How low can the lattice energy of rigid-ion Mn₄P₂O be, over all crystal structures?

Ions are modelled as classical hard spheres with central point charges: Mn²⁺ of radius 0.85 Å, P³⁻ of radius 2.1 Å and O²⁻ of radius 1.4 Å. Two ions that don't overlap have the energy Z_i Z_j/r, with r in Å, so the unit is e²/(4πε₀ Å), about 14.4 eV. The radii only define a model, which needn't reproduce a real compound. Bound E₀, the infimum of the Ewald energy per formula unit over all periodic arrangements with the composition Mn₄P₂O, at any density and with any cell.

Bounds are rounded outwards (lower ones down, upper ones up), and the separate crystals' energies up. Gaps come from the printed bounds, as does the final percentage saved, which is rounded up.

Onsager spreads each charge over its ion's surface. By Newton's theorem no pair energy changes, and the total with the self-energies Z²/(2R) is a nonnegative field energy. So E₀ ≥ −(16/0.85 + 18/2.1 + 4/1.4)/2 ≈ −(18.8235 + 8.5714 + 2.8571)/2 ≥ −15.13. Shells of like sign may overlap, since that only lowers their repulsion. So the cations' shells can grow by δ if the anions' shrink by δ. The best δ solves 16/(0.85 + δ)² = 18/(2.1 − δ)² + 4/(1.4 − δ)², and δ = 0.4 gives E₀ ≥ −(16/1.25 + 18/1.7 + 4/1)/2 ≈ −(12.8 + 10.5882 + 4)/2 ≥ −13.70.

The contact distances are Mn–Mn 1.7, Mn–P 2.95, Mn–O 2.25, P–P 4.2, P–O 3.5, O–O 2.8, and the radius ratios are 0.40 and 0.61. Each structure type (or its antitype) below has its free parameters tuned within a range and is shrunk until ions touch. Only the nearest shells are listed.
type | P around Mn | O around Mn | touching, to 0.5% | volume (Å³) | E, at most
K₂NiF₄ (c/a = 3.32) | 0.5 at 2.95, 2 at 3.09 | 1 at 2.25, 0.5 at 2.43 | Mn–P, Mn–O | 152 | −11.424
spinel | 3 at 2.95, 1 at 5.11 | 1 at 2.62, 3 at 4.94 | Mn–P, P–P | 210 | −10.870
The first is I4/mmm with a = 4.505 and c/a = 3.324, P at (0, 0, 0.359), O at (0, 0, 0), Mn at (0, 1/2, 0) and (0, 0, 0.162). Separate crystals, Mn₃P₂ (corundum type, −8.4759) + MnO (rock salt type, −3.1067), give −11.582, which is lower.
The K₂NiF₄ type lies 2.276 above the better smearing bound. No shells overlap in it, so all of that is field energy.

More generally, replace each pair energy by a smooth h_ij(r) that is no larger beyond contact. If the matrix of Fourier transforms ĥ_ij(k) is positive semidefinite, the sum of h over all pairs and self-pairs is a sum of squares over k, so E₀ ≥ −[4h_MnMn(0) + 2h_PP(0) + h_OO(0)]/2. A semidefinite program takes h_ij as a Gaussian-smoothed pair energy plus a polynomial in r² times a Gaussian, and interval arithmetic verifies it. Its dual is the relaxed optimum, a set of neighbour shells (uncertified, and counted only above 0.02 neighbours) that no crystal need have. Gaps are relative to the best lattice energy found.
method | P touching Mn | O touching Mn | h_MnMn(0), h_PP(0), h_OO(0) | lower bound | gap | seconds (per Gaussian width)
ionic radii | – | – | 4.706, 4.286, 2.857 | −15.13 | 31% | –
shifted radii | – | – | 3.200, 5.294, 4.000 | −13.70 | 18% | –
degree 3 | 4.61 | 2.7 | 2.782, 5.019, 4.012 | −12.59 | 8.7% | 1.4
degree 7 | 4.43 | 2.18 | 2.7772, 4.8770, 3.7054 | −12.285 | 6.1% | 1.9
degree 15 | 4.38 | 2.14 | 2.760, 4.882, 3.709 | −12.257 | 5.8% | 3.4
degree 23 | 4.38 | 2.14 | 2.753, 4.892, 3.717 | −12.257 | 5.8% | 6.5
So −12.257 ≤ E₀ ≤ −11.582.

nearest shells | relaxed optimum | K₂NiF₄ type
Mn around Mn | 10.1 at 3.27, 15.2 at 5.04 | 2 at 3.19, 4 at 3.31
P around Mn | 4.38 at 2.95, 10.7 at 5.30 | 0.5 at 2.95, 2 at 3.09
O around Mn | 2.14 at 2.25, 5.6 at 4.55 | 1 at 2.25, 0.5 at 2.43
P around P | 4.23 at 4.20, 12.8 at 5.76 | 1 at 4.22, 4 at 4.51
O around P | 5.69 at 3.50, 1.23 at 5.14 | 4 at 3.82, 1 at 5.38
O around O | 1.63 at 2.80, 9.9 at 4.41 | 4 at 4.51, 4 at 6.37
Without the hard cores between like charges, the bound falls to −12.265, and the optimum has P–O pairs at 3.46 and O–O pairs at 2.56.

So forming Mn₄P₂O from the separate crystals above can save at most 5.9% of their lattice energy.